A renormalized lower bound for the spin-½ XXZ chain with a field along x

Each site n ∈ ℤ has a spin Sₙ of length ½ (ħ = 1), and

H = Σₙ [SˣₙSˣₙ₊₁ + SʸₙSʸₙ₊₁ + 1.5 SᶻₙSᶻₙ₊₁ − 0.25 Sˣₙ].

Bound the ground-state energy per site, e, by consistent marginals that a matrix-product tensor compresses.

Bounds are rounded outwards (lower ones down, upper ones up). Gaps come from the printed numbers.

Turning every second spin by π about x makes the summand SˣₙSˣₙ₊₁ − SʸₙSʸₙ₊₁ − 1.5 SᶻₙSᶻₙ₊₁ − 0.25 Sˣₙ, and all below is in that frame. Take the matrix-product state with A(↑) = [[0, 5], [−5, 1]] and A(↓) = [[9, 0], [0, 0]]. On the entries 11, 12, 22 of a symmetric M, its transfer map M → ΣAMAᵀ is [[81, 0, 25], [0, −25, 5], [25, −10, 1]], with leading eigenvalue 88.14. Contracting with the left and right fixed points [[0.778, −0.010], [−0.010, 0.222]] and [[0.778, 0.010], [0.010, 0.222]] (shown rounded) gives ⟨SˣₙSˣₙ₊₁⟩ = −0.1199, ⟨SʸₙSʸₙ₊₁⟩ = 0.1199, ⟨SᶻₙSᶻₙ₊₁⟩ = 0.1812 and ⟨Sˣₙ⟩ = 0.0119, so e ≤ −0.5145. Bond dimension χ = 48 gives e ≤ −0.5269. The best product state found has −0.3813, which puts the correlation energy at about 0.1456. Gaps to −0.5269, in brackets below, are fractions of that.

Minimizing the energy over density matrices of a window whose left and right marginals agree gives e ≥ −0.87501 on 2 sites (239%), −0.593 on 3 (45%), −0.588 on 4 (42%), −0.553 on 5 (18%), −0.551 on 6 (17%) and −0.541 on 7 (9.7%), the last in 3 s.

Beyond six sites, keep only ω = (1⊗W⊗1)ρ(1⊗W⊗1)ᵀ, of side 4χ², where W sends the inner spins to the product of their matrices: ↑↑ → [[−25, 5], [−5, −24]], ↑↓ → [[0, 0], [−45, 0]], ↓↑ → [[0, 45], [0, 0]], ↓↓ → [[81, 0], [0, 0]], and so on. If R and L multiply in one more spin's matrix on the right and on the left, the next length's ω′ ⪰ 0 has tr_right ω′ = (1⊗R)ω(1⊗R)ᵀ and tr_left ω′ = (L⊗1)ω(L⊗1)ᵀ. The state is also averaged over the rotation by π about x, which the six-site ρ must respect. The true state meets all these conditions whatever the tensor, so each entry below is a lower bound on e. A column ends when it stalls, closes the gap or reaches a preset length.

sites | side of ρ | the tensor above | a χ = 3 tensor with energy −0.5239 | a χ = 4 tensor with energy −0.5259
8 | 256 | −0.540 (9.0%), 0.2 s | −0.539 (8.3%), 0.5 s | −0.539 (8.3%), 4 s
12 | 4096 | −0.5370 (6.9%), 0.2 s | −0.5323 (3.7%), 2 s | −0.5319 (3.4%), 11 s
16 | 65536 | −0.5369 (6.9%), 0.3 s | −0.5307 (2.6%), 2 s | −0.5300 (2.1%), 22 s
24 | 2²⁴ | not run | −0.5299 (2.1%), 3 s | −0.5287 (1.2%), 46 s
32 | 2³² | not run | −0.5299 (2.1%), 5 s | not run

Compression leaves a gap of 0.0018 at best in this table, 7.8 times smaller than the 0.0141 of seven full sites. A random χ = 2 tensor gives −0.540 (9.0%) on 12 sites. Altogether −0.5287 ≤ e ≤ −0.5269. The lower bound comes from the table's entry for 24 sites and χ = 4, and the upper from the state with χ = 48, by separate certificates that are not printed.

uncertified mean, in the turned frame | optimum on 24 sites, χ = 4 | a trial state of large χ
SˣₙSˣₙ₊₁ | −0.1300 | −0.1282
SʸₙSʸₙ₊₁ | 0.1321 | 0.1302
SᶻₙSᶻₙ₊₁ | 0.1731 | 0.1743
Sˣₙ | 0.0276 | 0.0283